The ground-state spin of Fe₆ as an offset stack of two triangles

Sites 1, 2, 5, 6 are Fe³⁺ (s = 5/2); sites 3, 4 are Fe²⁺ (s = 2). H = Σ J Sᵢ·Sⱼ over 9 bonds (model values, cm⁻¹):
J = 60 on 1–2, 5–6
J = 10 on 1–3, 3–4, 4–6
J = 6 on 2–3, 4–5
J = −4 on 2–4, 3–5
Without diagonalizing, which total spin from 0 to 14 has the least energy E(S)? M is the total Sᶻ.

Bounds are rounded outwards (lower ones down, upper ones up). Differences and the percentage come from the printed bounds.

Lieb–Mattis fails on the loop 1–2–3–1, with its 3 antiferromagnetic bonds. A best collinear state turns 2, 3, 5 down and frustrates 2–3, 2–4, 4–6, for an energy −990 + 2×100 = −790 and |M| = 0. Others tie with it at |M| = 4.

S(A) sums the spins on the sites A, and a ⊗ b → c gives the sizes of two spins and of their sum. In a coupled state Sᵢ acts as gᵢS(A) (projection theorem), with g = 1 at first. Joining A to B adds the energy K times the product S(A)·S(B), where K = Σ J gᵢgⱼ over the bonds between them:
  S₃ with S₄, 2 ⊗ 2 → 0: product (0 − 6 − 6)/2 = −6, K = 10, energy −60.
  S₁ with S₂, 5/2 ⊗ 5/2 → 0: product (0 − 8.75 − 8.75)/2 = −8.75, K = 60, energy −525.
  S₅ with S₆, 5/2 ⊗ 5/2 → 0: product (0 − 8.75 − 8.75)/2 = −8.75, K = 60, energy −525.
So min E ≤ −60 − 2×525 = −1110, with S = 0. DMRG finds nothing lower, which leaves E(0) ≤ −1110. Any sector with a lower bound above that is out.

Split H − 52M into solvable pieces, whose minima add up to a lower bound. M′ is a piece's own M:
  50 S₁·S₂ − 40M′ is least at 5/2 ⊗ 5/2 → 0: 50×(−8.75) − 40×0 = −437.5; likewise S₅·S₆
  −4 S₂·S₄ is least at 5/2 ⊗ 2 → 9/2: 4×(−5) = −20; likewise S₃·S₅
  10 S₃·S₄ − 40M′ is least at 2 ⊗ 2 → 3: 10×0 − 40×3 = −120
  4 S₁·S(2,3) is least at 5/2 ⊗ 9/2 → 2: 4×(−13.75) = −55; likewise S₆·S(4,5)
  3 S(1,2,3)² − 12M′ is least at spin 1: 3×2 − 12×1 = −6; likewise S(4,5,6)²
Bonds in several pieces get their full J: 50 + 6 + 4 = 60 on 1–2; 6 + 4 = 10 on 1–3 (and bonds equivalent by symmetry). The pieces' fields total 40 + 12 = 52 on every site. Subtract the squares' s(s+1) terms, 141. The sum is −2×437.5 − 2×20 − 120 − 2×55 − 2×6 − 141 = −1298, so at M = S, E(S) ≥ −1298 + 52S. That reaches −1110 at S ≈ 3.62, and excludes S ≥ 4.

A moment bound minimizes ⟨H⟩ requiring only ⟨O†O⟩ ≥ 0 for spin polynomials O of a given degree (at degree 3, scalars and vectors on connected sites), and that S² acts as S(S+1) in the moments used. Optimality adds two facts about a sector's lowest state: ⟨[H, Sᵢ·Sⱼ×Sₖ]⟩ = 0, and ⟨[O, [H, O]]⟩ ≥ 0 for O = Σ c Sᵢ·Sⱼ. Certified bounds on E(S) (costs are for S = 0), with a dash where one wasn't run:
S | multiplets | degree 1 (9 moments, <0.1 s) ≥ | degree 2 (75, <0.1 s) ≥ | + optimality (75, <0.1 s) ≥ | + degree 3 (309, 2 s) ≥ | trial ≤
0 | 90 | −1125.9 | −1110.1 | −1110.1 | −1110.1 | −1110.0
1 | 255 | −1143.5 | −1106.2 | −1105.8 | −1103.9 | −1103.7
2 | 381 | −1145.5 | −1094.3 | – | – | –
3 | 454 | −1137.0 | −1073.3 | – | – | –
The spins not listed are already excluded.

Degree 1 removes none; degree 2 removes S = 1, 2 and 3. E(0) is enclosed to 0.1 cm⁻¹ (0.0090% of 1110). So the ground state has S = 0. The lowest level of another spin lies between −1103.9 + 1110 = 6.1 and −1103.7 + 1110.1 = 6.4 cm⁻¹ higher.

Uncertified, symmetrized ⟨Sᵢ·Sⱼ⟩ at S = 0 in the last relaxation (trial state in brackets), for one bond of each symmetry class: −8.75 (−8.75) on 1–2, 0.00 (0.00) on 1–3, 0.00 (0.00) on 2–3, 0.00 (0.00) on 2–4, −6.00 (−6.00) on 3–4.